Weighted Anderson clusters for a spin-(½, ½, ½, 3/2, ½) Heisenberg strip with five sites, two pentagons and one hexagon per cell

Each cell n ∈ ℤ has spins aₙ, bₙ, cₙ, dₙ and fₙ of lengths ½, ½, ½, 3/2 and ½ (ħ = 1), and

H = Σₙ [aₙ·bₙ + aₙ·cₙ + bₙ·fₙ + cₙ·aₙ₊₁ + fₙ·bₙ₊₁ + bₙ·dₙ + dₙ·aₙ₊₁].

Bound the ground-state energy per cell, e, by sharing each coupling among its copies in a finite cluster, equally and then optimally.

Gaps come from the printed, rounded bounds.

If the translates of K add up to H, then e is at least K's lowest level. All bounds are verified and rounded outwards. On the consecutive sites b₁, c₁, d₁, f₁, a₂, b₂, c₂ (written b₁…c₂), equal shares give

K = a₂·b₂ + a₂·c₂ + b₁·f₁ + c₁·a₂ + f₁·b₂ + b₁·d₁ + d₁·a₂.

The sectors of K begin at −3.320 for total spin ½ (14 multiplets), −3.783 for 3/2 (20), −3.253 for 5/2 (15), −0.857 for 7/2 (6) and 2.75 for 9/2 (1). So e ≥ −3.783.

On a₁…c₂, equal shares give

K = (1/2) (a₁·b₁ + a₂·b₂ + a₁·c₁ + a₂·c₂) + b₁·f₁ + c₁·a₂ + f₁·b₂ + b₁·d₁ + d₁·a₂.

The lowest sectors of K begin at −3.649 for total spin 0 (14 multiplets), −3.847 for 1 (34), −3.608 for 2 (35) and −2.933 for 3 (21). So e ≥ −3.847.

The lowest multiplet has ⟨a₁·b₁⟩ = 0.052 and ⟨a₂·b₂⟩ = 0.023; ⟨a₁·c₁⟩ = −0.69 and ⟨a₂·c₂⟩ = −0.23. To first order, moving part of a positive coupling to a copy with a higher mean raises the level, though the joint optimum need not follow this for every copy. Optimizing and rounding gives

K = 0.4 a₁·b₁ + 0.6 a₂·b₂ + 0.2 a₁·c₁ + 0.8 a₂·c₂ + b₁·f₁ + c₁·a₂ + f₁·b₂ + b₁·d₁ + d₁·a₂.

The lowest sectors of K begin at −3.381 for total spin 0, −3.7402 for 1, −3.729 for 2 and −3.089 for 3. So e ≥ −3.741.

Matrix-product states of bond dimension χ give e ≤ −2.974 (χ = 2), −3.308 (χ = 4) and −3.320 (χ = 8 to 48). For 12 of the 22 clusters tried, picked by their results, the table has the lower bound with equal shares, that level's total spin, and the bound with optimized shares. A gap is the distance to −3.320 as a fraction of |e| ≈ 3.320.

cluster | spins | states | equal shares | total spin | gap | optimized | gap | time
b₁…c₂ | 7 | 256 | −3.783 | 3/2 | 14% | −3.783 | 14% | 0.01 s
b₁…d₂ | 8 | 1024 | −3.541 | 2 | 6.7% | −3.533 | 6.4% | 0.02 s
f₁…c₃ | 9 | 1024 | −3.576 | 3/2 | 7.7% | −3.410 | 2.7% | 0.02 s
a₁…d₂ | 9 | 2048 | −3.617 | 5/2 | 8.9% | −3.509 | 5.7% | 0.05 s
b₁…f₂ | 9 | 2048 | −3.554 | ½ | 7.0% | −3.497 | 5.3% | 0.04 s
c₁…a₃ | 9 | 2048 | −3.554 | ½ | 7.0% | −3.497 | 5.3% | 0.04 s
d₁…b₃ | 9 | 2048 | −3.617 | 5/2 | 8.9% | −3.509 | 5.7% | 0.05 s
b₁…a₃ | 10 | 4096 | −3.528 | 3 | 6.3% | −3.431 | 3.3% | 0.1 s
d₁…c₃ | 10 | 4096 | −3.572 | 3 | 7.6% | −3.403 | 2.5% | 0.2 s
a₁…a₃ | 11 | 8192 | −3.631 | 5/2 | 9.4% | −3.420 | 3.0% | 0.5 s
f₁…a₄ | 12 | 16384 | −3.559 | 3 | 7.2% | −3.374 | 1.6% | 0.8 s
b₁…c₃ | 12 | 16384 | −3.559 | 3 | 7.2% | −3.374 | 1.6% | 0.7 s

So −3.374 ≤ e ≤ −3.320. The lower bound comes from the row f₁…a₄, by a separate certificate that is not printed. The cluster a₁…d₂, which cuts c₀·a₁, f₀·b₁, d₀·a₁ on the left and b₂·f₂, c₂·a₃, d₂·a₃ on the right, leaves an optimized gap of 0.189, which is 2.1 times the 0.090 of f₁…c₃, which cuts b₁·f₁, c₁·a₂, d₁·a₂ on the left and b₃·f₃, c₃·a₄, b₃·d₃ on the right. On f₁…c₃ optimizing gains 0.166. With the rest kept equal, reweighting aₙ·bₙ alone recovers under 0.1% of the unrounded gain; aₙ·cₙ alone, 58%; fₙ·bₙ₊₁ alone, 58% (separate gains need not add up).

On b₁…c₃, the rounded shares below, listed from left to right, prove e ≥ −3.375. This cluster's −3.374 in the table above uses the shares before rounding. At the optimum, some state of the lowest level gives all copies of a term one mean. The means are uncertified.

term | copies' means at equal shares | new shares | common mean at the optimum | trial state
aₙ·bₙ | 0.02, −0.08 | 0.7, 0.3 | −0.047 | 0.049
aₙ·cₙ | −0.30, −0.36 | 0.47, 0.53 | −0.311 | −0.309
bₙ·fₙ | −0.31, −0.09 | 0.22, 0.78 | −0.289 | −0.309
cₙ·aₙ₊₁ | −0.36, −0.30 | 0.26, 0.74 | −0.315 | −0.309
fₙ·bₙ₊₁ | −0.32, −0.72 | 0.85, 0.15 | −0.332 | −0.309
bₙ·dₙ | −1.14, −1.11 | 0.12, 0.88 | −1.044 | −1.067
dₙ·aₙ₊₁ | −1.04, −1.00 | 0.31, 0.69 | −1.035 | −1.067

With coupling J on dₙ·aₙ₊₁, the cluster a₁…c₂ has these rounded best shares. The upper bounds use χ ≤ 16.

J | equal-share bound | shares of aₙ·bₙ | aₙ·cₙ | e ≥ | e ≤
0.25 | −3.167 | 0.43, 0.57 | 0.165, 0.835 | −3.163 | −2.673
0.5 | −3.320 | 0.5, 0.5 | 0.25, 0.75 | −3.276 | −2.836
1.5 | −4.437 | 0.3, 0.7 | 0.15, 0.85 | −4.292 | −3.878
2 | −5.044 | 0.2, 0.8 | 0.1, 0.9 | −4.874 | −4.464